Random isotopes in a harmonic strained honeycomb lattice: the zero-point energy

Atoms of mass 1 on the infinite strained honeycomb lattice (zigzag chains, joined by vertical bonds) have one displacement x each. A site has 2 zigzag bonds and 1 vertical bond. A bond costs ½K(x_i − x_j)², with K = 1 (zigzag) and 2 (vertical). Independently, with probability 1/2, each atom has its mass multiplied by 2.
Bound the quantum ground-state energy per atom, e, with ħ = 1.

Bounds and ranges, including those in percent, are rounded outwards (lower ends down, upper ends up). Gaps and other percentages come from the printed bounds.

Let ξ = 1 or 1/2 be the factor on an atom's inverse mass, so that ξ_k = ⟨ξᵏ⟩ = 3/4, 5/8, 9/16, 17/32, 33/64. With D the force-constant matrix in mass-weighted coordinates, e = ½ tr √D per atom. This is 0.93736 to 0.93741 if every ξ = 1, and 0.66281 to 0.66285 if every ξ = 1/2. It is jointly concave in the ξ's and, as a trace norm, jointly convex in their square roots. By Jensen's inequality, the uniform crystal with ξ = 3/4 gives e ≤ 0.8119, and that with ξ = 0.7285 ≤ ⟨√ξ⟩² gives e ≥ 0.8000. The latter is also the energy of two pure domains, up to rounding.

At most μ₀ = 1 mode per atom can have ω > 0. The moments μ_k = tr Dᵏ per atom are sums over closed walks on the atoms. Staying has the weight 4/m, and stepping along a bond −K/m. Using one atom j times brings a factor ξ_j:
μ₁ = 4ξ₁ = 3
μ₂ = 16ξ₂ + 6ξ₁² = 107/8
μ₃ = 64ξ₃ + 72ξ₁ξ₂ = 279/4
μ₄ = 256ξ₄ + 384ξ₁ξ₃ + 210ξ₂² + 36ξ₁²ξ₂ = 6283/16
μ₅ = 1024ξ₅ + 1920ξ₁ξ₄ + 2280ξ₂ξ₃ + 360ξ₁²ξ₃ + 360ξ₁ξ₂² = 37023/16

Now 2e sums ω over the modes, and μ_k sums ω²ᵏ. By Hölder's inequality, e ≤ ½√(μ₀μ₁) ≤ 0.8661 and e ≥ ½√(μ₁³/μ₂) ≥ 0.7104. Polynomials that are nonnegative for ω ≥ 0 and have no odd power beyond ω, summed over the modes, do better:
(ω − 1)²(ω − 2.5)²(ω² + 7ω + 14.75) = ω⁶ − 17ω⁴ + 138.1875ω² − 214.375ω + 92.1875 ≥ 0, so 428.75e ≤ 92.1875μ₀ + 138.1875μ₁ − 17μ₂ + μ₃, or e ≤ 0.8143.
ω(ω − 1.5)²(ω − 2.5)²(316ω³ + 2528ω² + 7201ω + 7680) = 316ω⁸ − 5597ω⁶ + 36387.25ω⁴ − 129135.9375ω² + 108000ω ≥ 0, so 216000e ≥ 129135.9375μ₁ − 36387.25μ₂ + 5597μ₃ − 316μ₄, or e ≥ 0.7732.

Such polynomials with n double roots need the moments up to μ_2n, and the best roots are Gauss nodes. The moments are exact, from an expansion in the fluctuations of ξ with the listed number of terms.
n | μ_2n/μ_(2n−1) | terms | e ≥ | e ≤ | gap/upper bound | seconds from n − 1 to n
2 | 5.63 | 120 | 0.7739 | 0.8119 | 4.7% | 0.008
3 | 6.08 | 548 | 0.7903 | 0.8051 | 1.8% | 0.002
4 | 6.34 | 2308 | 0.7956 | 0.8030 | 0.92% | 0.006
5 | 6.51 | 9340 | 0.7977 | 0.8021 | 0.55% | 0.02
6 | 6.64 | 36812 | 0.79904 | 0.80168 | 0.33% | 0.07
8 | 6.81 | 546132 | 0.80009 | 0.80133 | 0.15% | 2
9 | 6.87 | 2079264 | 0.80033 | 0.80125 | 0.11% | 8
In all, 0.80033 ≤ e ≤ 0.80125.

The random mixture lies 0.02% to 0.15% above two pure domains, so zero-point motion strictly favours demixing. At other probabilities, with n = 8 or the domains for the lower bound:
probability | μ₁ | μ₂ | e ≥ | e ≤ | excess over domains
0.1 | 3.8 | 20.215 | 0.90990 (domains) | 0.91052 | at most 0.068%
0.25 | 3.5 | 17.59375 | 0.86872 (domains) | 0.86972 | at most 0.12%
0.75 | 2.5 | 9.34375 | 0.73144 (domains) | 0.73246 | at most 0.14%
0.9 | 2.2 | 7.015 | 0.69026 (domains) | 0.69091 | at most 0.094%